Two-photon Rabi model: lowest level of a sector

A doublet (σz = ±1, σ₊ = σ₋† = |↑⟩⟨↓|) couples to an untruncated oscillator a. In units of a's quantum,
H = a†a + σz + 0.2(a² + a†²)(σ₊ + σ₋).
Enclose the lowest energy E among the states that H connects to |0,↓⟩ (no quanta).

Bounds are rounded outwards (lower ones down, upper ones up). Gaps, misses and percentage errors come from the printed numbers.

a²σ₊ annihilates |0,↓⟩, and a†²σ₊ and a†²σ₋ alternately generate |0,↓⟩, |2,↑⟩, |4,↓⟩, |6,↑⟩, |8,↓⟩, …. In this chain d(n) = ⟨n|H|n⟩ and β(n) = ⟨n−1|H|n⟩², counting sites from 0.
|4j,↓⟩: d(2j) = 4j − 1, β(2j) = 0.04(4j)(4j−1).
|4j+2,↑⟩: d(2j+1) = (4j+2) + 1 = 4j + 3, β(2j+1) = 0.04(4j+2)(4j+1).
Thus d = −1, 3, 3, 7, 7, 11, 11, 15, … and β = 0, 0.08, 0.48, 1.2, 2.24, 3.6, 5.28, 7.28, ….

For any weight q > 0, a link can lower the energy by at most qψ(n)² + (β/q)ψ(n−1)², by a completed square. So H ≥ diag R, with R(n) = d(n) − q(n) − β(n+1)/q(n+1) and q(0) = 0. The weights q(2j) = 0.8(4j) and q(2j+1) = 0.8(4j+2) give
R(2j) = 4j − 1 − 0.8(4j) − 0.05(4j+1) = 0.6j − 1.05,
R(2j+1) = 4j + 3 − 0.8(4j+2) − 0.05(4j+3) = 0.6j + 1.25.
So R = −1.05, 1.25, −0.45, 1.85, 0.15, … and E ≥ R(0) = −1.05.

Now keep sites 0 to 3 exact. Beyond site 3, R(n) ≥ R(4) = 0.15 ≥ x = −1.0207, so there the pivots of H − x, eliminated inwards by p(n) = d(n) − x − β(n+1)/p(n+1), are at least q(n). From q(4) = 6.4, rounding down:
p(3): 8.0207 − 2.24/6.4 → 7.6707
p(2): 4.0207 − 1.2/7.6707 → 3.8642
p(1): 4.0207 − 0.48/3.8642 → 3.8964
p(0): 0.0207 − 0.08/3.8964 → 0.0001
All are positive, so E ≥ −1.0207. The state ψ = (100, −7, 1) has Σψ² = 10050 and Σdψ² = −10000 + 147 + 3 = −9850, and the links subtract 2(700√0.08 + 7√0.48) ≥ 405.6, so ⟨H⟩ ≤ (−9850 − 405.6)/10050 ≤ −1.0204.

The coupling lowers the level by S = d(0) − E ≈ 0.0205. Each row is a separate certificate, whose pivots keep more digits than the worked ones.
last site kept | lower (pivots) | upper (chain cut there) | gap/S | time
1 | −1.02067 | −1.01990 | 0.038 | 3 ms
2 | −1.020549 | −1.020506 | 0.0021 | 3 ms
3 | −1.0205323 | −1.0205310 | 6.3e-5 | 5 ms
4 | −1.020532055 | −1.020531998 | 2.8e-6 | 3 ms

The bound −1.05 misses by 144% of S, of which 41% is ⟨R⟩ − R(0) and 59% the dropped squares. Uncertified, ⟨a†a⟩ ≈ 0.0112 and ⟨σz⟩ ≈ −0.990.

Second-order perturbation theory about site 0 gives −1 − 0.08/4 ≈ −1.02000, which is too high by 2.6% of S. Fourth order adds (0.08/4²)(0.08/4 − 0.48/4) ≈ −0.00050, and the sum, −1.02050, is too high by 0.16% of S. Without the odd links (rotating-wave approximation) the lowest level is the unpaired |0,↓⟩, at −1, which is too high by 100% of S.

With the couplings scaled by λ, new round weights, and the miss and S taken from each row's upper bound:
λ | bound from the least R | E | its miss/S
0.25 | −1.00313 | [−1.00126, −1.00125] | 150%
0.5 | −1.01250 | [−1.00504, −1.00503] | 149%
1.5 | −1.1000 | [−1.0480, −1.0479] | 109%
2 | −1.2000 | [−1.0909, −1.0908] | 120%